Exactly solvable pieces for the mixed-spin (5/2, 1/2) Heisenberg model on a bond-depleted body-centred cubic lattice, J = (1/3, 1, 1)

Spins 5/2 (A sites) and 1/2 (B sites) sit on an infinite body-centred cubic lattice with 1/3 of its bonds removed. Its 3D cell has three sites (A, B1, B2), and B1(1,1,0) is B1 shifted by (1,1,0) cells. Each cell's eight bonds form three symmetry classes:
class 1, J₁ = 1/3: A–B1, A–B1(1,1,0), A–B2, A–B2(−1,−1,0) (making one-dimensional strands)
class 2, J₂ = 1: B1–B2(0,0,1), B1–B2(−1,−1,1) (making chains)
class 3, J₃ = 1: A–A(1,0,0), A–A(0,1,0) (making sheets)
H = Σ J Sᵢ·Sⱼ counts each bond once, with ħ = 1. Bound the ground-state energy per site, e.

Decimal bounds are rounded outwards (lower ones down, upper ones up). Gaps and percentages come from the printed numbers.

Let cₖ be the mean of ⟨S·S⟩ over class k. The classes have 4/3, 2/3 and 2/3 bonds per site, so e = (4/9)c₁ + (2/3)c₂ + (2/3)c₃. An operator inequality on a small piece, averaged over its symmetry copies, constrains c₁, c₂ and c₃ in any state. Minimizing e under such constraints gives a lower bound. A piece's sites are numbered as listed, and a sum of spins shares its letter with its quantum number.

Single bonds allow −7/4 ≤ c₁ ≤ 5/4 for spins 1/2 and 5/2, −3/4 ≤ c₂ ≤ 1/4 for spins 1/2 and 1/2 and −35/4 ≤ c₃ ≤ 25/4 for spins 5/2 and 5/2, so e ≥ −64/9, with the optimum c = (−7/4, −3/4, −35/4).

Stars.
(a) On the three-arm star {B1, B2(0,0,1), B2(−1,−1,1), A}, K = S₂+S₃+S₄ and T = S₁+K give S₁·K = (1/2)T(T+1) − (1/2)K(K+1) − 3/8, with minimum −9/4 at (K, T) = (7/2, 3) (next −7/4 at (5/2, 2), then −5/4 at (3/2, 1)). Its bonds 1–4 (class 1) and 1–2, 1–3 (class 2) give c₁ + 2c₂ ≥ −9/4, which the last optimum's −13/4 violates.
(b) On the four-arm star {A, A(1,0,0), A(−1,0,0), A(0,1,0), A(0,−1,0)}, K = S₂+S₃+S₄+S₅ and T = S₁+K give S₁·K = (1/2)T(T+1) − (1/2)K(K+1) − 35/8, with minimum −55/2 at (K, T) = (10, 15/2) (next −25 at (9, 13/2), then −45/2 at (8, 11/2)). Its four bonds of class 3 give 4c₃ ≥ −55/2, which the last optimum's −35 violates.
(c) On the four-arm star {B1, B2(0,0,1), B2(−1,−1,1), A, A(−1,−1,0)}, K = S₂+S₃+S₄+S₅ and T = S₁+K give S₁·K = (1/2)T(T+1) − (1/2)K(K+1) − 3/8, with minimum −7/2 at (K, T) = (6, 11/2) (next −3 at (5, 9/2), then −5/2 at (4, 7/2)). Its bonds 1–4, 1–5 (class 1) and 1–2, 1–3 (class 2) give 2c₁ + 2c₂ ≥ −7/2, which the last optimum's −5 violates.
By (a), (b) and (c), e = (2/9)(c₁ + 2c₂) + (1/6)(4c₃) + (1/9)(2c₁ + 2c₂) ≥ −1/2 − 55/12 − 7/18 = −197/36, now at c = (−5/4, −1/2, −55/8).

Complete multipartite pieces.
(d) On the square {B2, B2(−1,−1,0), B1(0,0,−1), A} (opposite corners first), K = S₁+S₂, L = S₃+S₄ and T = K+L give K·L = (1/2)T(T+1) − (1/2)L(L+1) − (1/2)K(K+1), with minimum −4 at (K, L, T) = (1, 3, 2) (next −3 at (1, 2, 1)). Its bonds 1–4, 2–4 (class 1) and 1–3, 2–3 (class 2) give 2c₁ + 2c₂ ≥ −4, which the last optimum's −7/2 satisfies.
They gain nothing, as c = (−5/4, −1/2, −55/8) still satisfies all 6 inequalities kept for these pieces. The others aren't listed here.

Trial states give upper bounds.
Put B1 and B2 down and A up, reversing with each step along the first, second or third axis. Then 4 of 4, 2 of 2 and 2 of 2 bonds are antiparallel, so c = (−5/4, −1/4, −25/4) and e ≤ −44/9 < −4.8888.
On each antiparallel bond, with i up and j down, now apply exp(−2iθ SˣᵢSʸⱼ), and write s = sin θ, u = cos θ. These gates commute, and a partner of spin S shortens a site's mean spin by u^(2S). Summing 2S over a site's partners gives m = 24 (A) and 12 (B1, B2). With g = uᵐ⁻¹, a gated bond's ⟨S·S⟩ is multiplied by gᵢgⱼ + s(gᵢ + gⱼ):
  c₁ = −(5/4)u³⁴ − (5/4)su¹¹ − (5/4)su²³
  c₂ = −(1/4)u²² − (1/2)su¹¹
  c₃ = −(25/4)u⁴⁶ − (25/2)su²³
At s = 0.04, c ≈ (−1.3151, −0.2655, −6.5149) and e ≤ −5.1047.

Each row keeps the pieces above it, except in the last column. Gaps run from the exact fractions above to the −5.1047 of the gated state, relative to its magnitude.
pieces added | inequalities kept for these pieces (the strongest for each left side) | e ≥ | gap | e ≥ from these and single bonds
single bonds | 6 | −7.1112 | 39% | −7.1112
stars | 11 | −5.4723 | 7.2% | −5.4723
complete multipartite pieces | 6 | −5.4723 | 7.2% | −6.0556
The last column also rests on:
  4c₃ ≥ −30, from equal weights on the square {A, A(1,1,0), A(1,0,0), A(0,1,0)} (opposite corners first)
  for complete multipartite pieces, e = (2/9)c₂ + (2/9)(2c₁ + 2c₂) + (1/6)(4c₃) ≥ −1/6 − 8/9 − 5 = −109/18
Of the inequalities kept in all rows together, twelve aren't printed above, as no bound in the table needs them.

So −5.4723 ≤ e ≤ −5.1047. The gated state leaves slack 0.4039 in (a), 1.4404 in (b) and 0.3388 in (c). Multiplied by 2/9, 1/6 and 1/9, that is 24%, 65% and 10% of the gap of 0.3676 (99% in all, owing to rounding). With e ≤ −5.1047, single bonds and the lettered inequalities force c₁ ≤ −0.048; −6.875 ≤ c₃ ≤ −6.323. Separable pairs have c₃ ≥ −25/4, so there are entangled bonds in class 3.

Varying J₁ alone also uses:
  2c₁ ≥ −3, from equal weights on the two-arm star {B1, A, A(−1,−1,0)}
  2c₂ ≥ −1, from equal weights on the two-arm star {B1, B2(0,0,1), B2(−1,−1,1)}
  4c₁ + 4c₃ ≥ −65/2, from equal weights on the eight-arm star {A, B1, B2, B1(1,1,0), B2(−1,−1,0), A(1,0,0), A(−1,0,0), A(0,1,0), A(0,−1,0)}
The bound is then a broken line:
J₁ | optimal c | e ≥
0 to 1 | (−5/4, −1/2, −55/8) | −59/12 − (5/3)J₁
1 to 2 | (−3/2, −1/4, −53/8) | −55/12 − 2J₁